Bound states of a network with four attractive vertices and one lead

The wires are AB, AC, BD, BE, DF, DG, FJ, GH, GI, GJ of length 1. A half-infinite lead starts at J. A continuous ψ has the energy ∫ψ′² + Σαψ(vertex)², with α = −1 at A; α = −1/2 at B, D and F; α = 0 at E, G and H; α = 1 at I and J; α = 2 at C. Count the levels λ = −κ² below the continuum, and bound them.

Bounds on λ and κ are rounded outwards (lower ones down, upper ones up), and for the supersolution κ coth κℓ is rounded down and κ/sinh κℓ up. Percentages and factors come from the printed bounds, and are rounded up.

For given vertex values, named after the vertices, the least energy is approached with ψ linear on the wires and nearly constant on the leads:

A² + 5B²/2 + 3C² + 5D²/2 + E² + 3F²/2 + 4G² + H² + 2I² + 3J² − 2AB − 2AC − 2BD − 2BE − 2DF − 2DG − 2FJ − 2GH − 2GI − 2GJ
= 3(C − A/3)² + (2/3)(A − 3B/2)² + (E − B)² + (H − G)² + 2(I − G/2)² + (3/2)(F − 2D/3 − 2J/3)² + (5/2)(G − 2D/5 − 2J/5)² + (29/15)(J − 16D/29)² + (49/58)(D − 58B/49)² − (58/49)B².

With one negative square, there is exactly one negative level.

Cutting every wire at its midpoint lowers all levels, and forcing ψ = 0 at a vertex's neighbours raises the lowest. Either way, each attractive vertex is left at the centre of a star, whose κ solves one equation.

vertex | cut star | pinned star
A | κ[2 tanh(κ/2)] = 1, κ ≤ 1.044 | unbound: Σ1/ℓ = 2 ≥ 1
B, D | κ[3 tanh(κ/2)] = 1/2, κ ≤ 0.586 | unbound: Σ1/ℓ = 3 ≥ 1/2
F | κ[2 tanh(κ/2)] = 1/2, κ ≤ 0.723 | unbound: Σ1/ℓ = 2 ≥ 1/2

So λ₁ ≥ −1.09. No pinned star binds, though the network does.

For given vertex values, the least energy plus κ²∫ψ² is a quadratic form. Its matrix Q has the diagonal α + κ×(leads) + Σκ coth κℓ and the off-diagonals −κ/sinh κℓ. At κ = 0.44, (κ coth κℓ, κ/sinh κℓ) is (1.063, 0.969) for ℓ = 1. Rounded down and applied to (110, 92, 35, 61, 84, 49, 28, 26, 14, 21), Q gives

A: 1.126×110 − 0.969×(92 + 35) = 0.797
B: 2.689×92 − 0.969×(110 + 61 + 84) = 0.293
C: 3.063×35 − 0.969×110 = 0.615
D: 2.689×61 − 0.969×(92 + 49 + 28) = 0.268
E: 1.063×84 − 0.969×92 = 0.144
F: 1.626×49 − 0.969×(61 + 21) = 0.216
G: 4.252×28 − 0.969×(61 + 26 + 14 + 21) = 0.838
H: 1.063×26 − 0.969×28 = 0.506
I: 2.063×14 − 0.969×28 = 1.75
J: 3.566×21 − 0.969×(49 + 28) = 0.273

Such a positive vector with no negative row (a supersolution) makes Q positive semidefinite, so λ₁ ≥ −0.1936. In general Q has one negative pivot for each level below −κ². Take the pivots from A to J.

At κ = 0.43 they are 1.12, 1.84, 1.84, 2.07, 0.262, 0.848, 2.76, 0.721, 1.56, 0.023, and at 0.429 the negative one is J's −0.051, so −0.18490 ≤ λ₁ ≤ −0.18404.

Against that upper bound, κ² of the deepest cut star overstates the binding energy by at most a factor of 6.0, and the supersolution, with κ set just above the numerical ground state's, overstates it by at most 5.2%.

With R the inverse of the zero-energy form's matrix, changing one α by −1/Rᵥᵥ makes that form singular, and a level passes through zero.

vertex | α | Rᵥᵥ | the count becomes
A | −1 | −93/232 | 0 for α ≥ 139/93 ≈ 1.49
B | −1/2 | −49/58 | 0 for α ≥ 67/98 ≈ 0.684
C | 2 | 67/232 | 2 for α < −98/67 ≈ −1.46
D | −1/2 | 0 | 1 for every α
E | 0 | 9/58 | 2 for α < −58/9 ≈ −6.44
F | −1/2 | 26/29 | 2 for α < −21/13 ≈ −1.62
G | 0 | 14/29 | 2 for α < −29/14 ≈ −2.07
H | 0 | 43/29 | 2 for α < −29/43 ≈ −0.674
I | 1 | 18/29 | 2 for α < −11/18 ≈ −0.611
J | 1 | 15/29 | 2 for α < −14/15 ≈ −0.933